Two electrons on a ring with a sideways force

Two electrons (ħ = m = 1) move in the continuum on a ring of circumference 6, with −3 ≤ x ≤ 3, in the potential v(x) = −2 cos(πx/3). They have the softened Coulomb repulsion w(r) = 2/√(r² + 1) along the chord r = (6/π)|sin(πΔx/6)|. E is the lowest singlet without flux. What does a flux Φ of half a quantum do?

Bounds, including those on w and one-electron levels, are rounded outwards (lower ones down, upper ones up). Tabulated gaps come from the printed numbers.

The lowest one-electron levels are:
Φ | orbital | free wavenumber | energy to first order in v | certified at least
0 | 1 | 0 | 0 + 0 | −1.296
0 | 2, 3 | ±(1/3)π | 0.548 + 0 ± 0 | 0.035, 1.112
0 | 4, 5 | ±(2/3)π | 2.193 + 0 ± 0 | 2.340, 2.557
½ | 1, 2 | ±(1/6)π | 0.137 + 0 ± 1.000 | −1.296, 0.025
Dropping w gives E ≥ −2 × 1.296 = −2.592, and w ≥ w(6/π) ≥ 0.927 raises that to −1.665.

A preliminary trial state gives E ≤ −0.95. Bazley's inequality w ≥ P[P(w + c)⁻¹P]⁻¹P − c holds for any projection P and shift c > 0. If P keeps the orbital products with energy under the cutoff −0.95 + c, all others stay at or above −0.95, and a finite matrix gives the bound. For the orbitals (1,1) alone, ⟨w⟩ ≈ 1.666 would become 1/0.4298 − 0.7 ≈ 1.627 at c = 0.7. The cutoff −0.25 keeps (1,1) and (1,2), where 1/(w + 0.7) ≈ [[0.430, 0], [0, 0.434]]. From unrounded entries and orbital energies, H becomes [[−0.965, 0], [0, 0.342]], which gives −0.965. The final trial state's main configurations in the first eight orbitals have these uncertified weights.
orbitals | energy | in that matrix's lowest state | in the final trial state
(1,1) | −2 × 1.296 = −2.592 | 1.0000 | 0.9863
(1,3) | −1.296 + 1.112 = −0.184 | left out | 0.0072
(2,2) | 2 × 0.035 = 0.070 | left out | 0.0058
(1,5) | −1.296 + 2.557 = 1.261 | left out | 0.0003
(2,4) | 0.035 + 2.340 = 2.375 | left out | 0.0002
all others | – | under 0.0005 | 0.0002

Rayleigh–Ritz gives upper bounds, and gaps are relative to w's effect, 1.63.
c | cutoff | states | lower | upper | gap | time
0.7 | −0.25 | 2 | −0.965 | −0.925 | 2.5% | 30 ms
3 | 2.05 | 7 | −0.9583 | −0.9555 | 0.17% | 20 ms
10 | 9.05 | 29 | −0.957777 | −0.957733 | 0.0027% | 30 ms
30 | 29.05 | 90 | −0.9577681 | −0.9577674 | 4.3×10⁻⁵% | 30 ms
At the fixed cutoff 9.05, c = 0.5 gives −0.9579821, c = 5 gives −0.9578089, c = 10 gives −0.9577765 and c = 11 gives only the omitted states' 9.05 − 11 = −1.95. Altogether −0.9577681 ≤ E ≤ −0.9577674. Even without w, the enclosures of the orbital energies would leave a gap of 5.1×10⁻⁷.

The same method encloses the other states.
state | bound without w | main orbitals and weight | lower | upper | minus E
lowest triplet at Φ = 0 | −1.261 | (1,2), 99% | 0.0143612 | 0.0143620 | [0.9721286, 0.9721301]
lowest singlet at Φ = ½ | −2.592 | (1,1), 99% | −0.9561358 | −0.9561351 | [0.0016316, 0.0016330]
lowest triplet at Φ = ½ | −1.271 | (1,2), 99% | 0.0001519 | 0.0001526 | [0.9579193, 0.9579207]
The flux raises the ground state by between 0.0016316 and 0.0016330. The ground state is a singlet at both fluxes.

Other repulsions give:
w | ground state at Φ = 0 | at Φ = ½ | shift
0.2/√(r² + 1) | singlet [−2.42530, −2.42529] | singlet [−2.42466, −2.42465] | [0.00063, 0.00065]
0.5/√(r² + 1) | singlet [−2.17695, −2.17694] | singlet [−2.17620, −2.17619] | [0.00074, 0.00076]
1/√(r² + 1) | singlet [−1.76616, −1.76615] | singlet [−1.76519, −1.76518] | [0.00096, 0.00098]
3/√(r² + 1) | singlet [−0.16992, −0.16991] | singlet [−0.16716, −0.16715] | [0.00275, 0.00277]